A wire network of seven cells at flux 1/12 per square

· · 1 ·
2 2 3 4
5 5 6 ·
7 5 · ·

Equal digits mark the unit squares of one cell, and thin wires follow the cells' outlines. With f = 1/12 flux quanta per square, bound the lowest eigenvalue λ of (−i d/ds − a)², where a is the vector potential along a wire and junctions are Kirchhoff. In a superconductor, λ sets the Little–Parks shift of Tc.

Bounds are rounded outwards (lower ones down, upper ones up). Percentages come from the printed bounds.

From the picture's lower left corner, the junctions are at A(2, 3), B(3, 3), C(0, 2), D(2, 2), E(3, 2), F(0, 1), G(2, 1), H(1, 0). A ring of length P whose flux is δ from an integer costs at least (2πδ/P)². Share out each wire's kinetic energy among rings:

cells enclosed | wires | P | flux | level | share | share×level ≥
7 | FH FH′ | 4 | 1/12 | π²/576 | 1/2 | 0.0085
2, 3, 5 | AB AC BE CF DE DG FH GH | 12 | 1/2 | π²/144 | 1/2 | 0.0342
1, 2, 3, 4 | AB′ AC BE′ CD DE | 12 | 5/12 | 25π²/5184 | 1/2 | 0.0237
1, 3, 4, 6 | AB′ AD BE′ DG EG | 10 | 1/3 | π²/225 | 1/2 | 0.0219
3, 5, 6, 7 | AB AD BE CD CF EG FH′ GH | 12 | 1/2 | π²/144 | 1/2 | 0.0342

No wire's shares may exceed 1 in all, and each wire collects share×level from every ring through it. The phase θ is for later.

wire | cells beside it | ℓ | θ = 2πf∫x dy | share used | cost per probability
AB | 1, 3 | 1 | 0 | 1 | 0.0342 + 0.0342 = 0.0684
AB′ | 1 | 3 | −π/6 | 1 | 0.0237 + 0.0219 = 0.0456
AC | 2 | 3 | 0 | 1 | 0.0342 + 0.0237 = 0.0579
AD | 2, 3 | 1 | −π/3 | 1 | 0.0219 + 0.0342 = 0.0561
BE | 3, 4 | 1 | −π/2 | 1 | 0.0342 + 0.0342 = 0.0684
BE′ | 4 | 3 | −2π/3 | 1 | 0.0237 + 0.0219 = 0.0456
CD | 2, 5 | 2 | 0 | 1 | 0.0237 + 0.0342 = 0.0579
CF | 5 | 1 | 0 | 1 | 0.0342 + 0.0342 = 0.0684
DE | 3, 6 | 1 | 0 | 1 | 0.0342 + 0.0237 = 0.0579
DG | 5, 6 | 1 | −π/3 | 1 | 0.0342 + 0.0219 = 0.0561
EG | 6 | 2 | −π/2 | 1 | 0.0219 + 0.0342 = 0.0561
FH | 5, 7 | 2 | −π/6 | 1 | 0.0085 + 0.0342 = 0.0427
FH′ | 7 | 2 | 0 | 1 | 0.0085 + 0.0342 = 0.0427
GH | 5 | 2 | −π/3 | 1 | 0.0342 + 0.0342 = 0.0684

The cheapest wire bounds the whole, so λ ≥ 0.0427, set by FH and FH′. From above, London's trial state has constant modulus. If its phase winds (0, 0, 0, 0, 0, 0, 0) times around the cells, its loop currents 2πj obey Kirchhoff's equations, with lengths as resistances and winding − flux as the source:

4j₁ − j₃ = −1/12
6j₂ − j₃ − 2j₅ = −1/6
−j₁ − j₂ + 4j₃ − j₄ − j₆ = −1/12
−j₃ + 4j₄ = −1/12
−2j₂ + 8j₅ − j₆ − 2j₇ = −1/4
−j₃ − j₅ + 4j₆ = −1/12
−2j₅ + 4j₇ = −1/12

Thus j ≈ (−0.03808, −0.06165, −0.06900, −0.03808, −0.06712, −0.05486, −0.05439), and Σj×(right side) ≈ 0.04826. Times 4π², over the total length 25, this gives λ ≤ 0.07621. The windings (0, 0, 0, 0, 1, 0, 0) give the next-lowest value, 0.1287.

Solving on each wire gives an exact count. The levels below k² number Σ⌊kℓ/π⌋ plus the negative pivots of the Hermitian matrix with diagonal Σ cot kℓ and off-diagonals −Σexp(iθ)/sin kℓ.

Here every kℓ is below π, so only the pivots count.

k | pivots, A to H | count
0.2661 | 9.29, 6.53, 6.04, 9.47, 3.27, 4.10, 0.655, 0.0064 | 0
0.2662 | 9.28, 6.53, 6.04, 9.47, 3.26, 4.10, 0.650, −0.0064 | 1

The count gives 0.070809 ≤ λ ≤ 0.070863. The rings reach 60% of that upper bound, and London's exceeds it by 7.5%.

The three methods at this and other fields:

flux f | rings' bound, best shares | λ | London's bound | windings
1/20 | 0.0173 | 0.0269 to 0.0270 | 0.0275 | (0, 0, 0, 0, 0, 0, 0)
1/12 | 0.0435 | 0.070809 to 0.070863 | 0.0763 | (0, 0, 0, 0, 0, 0, 0)
1/10 | 0.0497 | 0.0926 to 0.0927 | 0.110 | (0, 0, 0, 0, 0, 0, 0)
1/5 | 0.0712 | 0.151 to 0.152 | 0.195 | (0, 0, 0, 0, 1, 0, 0)
3/10 | 0.0986 | 0.197 to 0.198 | 0.294 | (0, 1, 0, 0, 1, 0, 0)
2/5 | 0.0631 | 0.248 to 0.249 | 0.357 | (0, 1, 1, 0, 1, 0, 0)
1/2 | 0.121 | 0.235 to 0.236 | 0.409 | (0, 1, 1, 0, 2, 0, 0)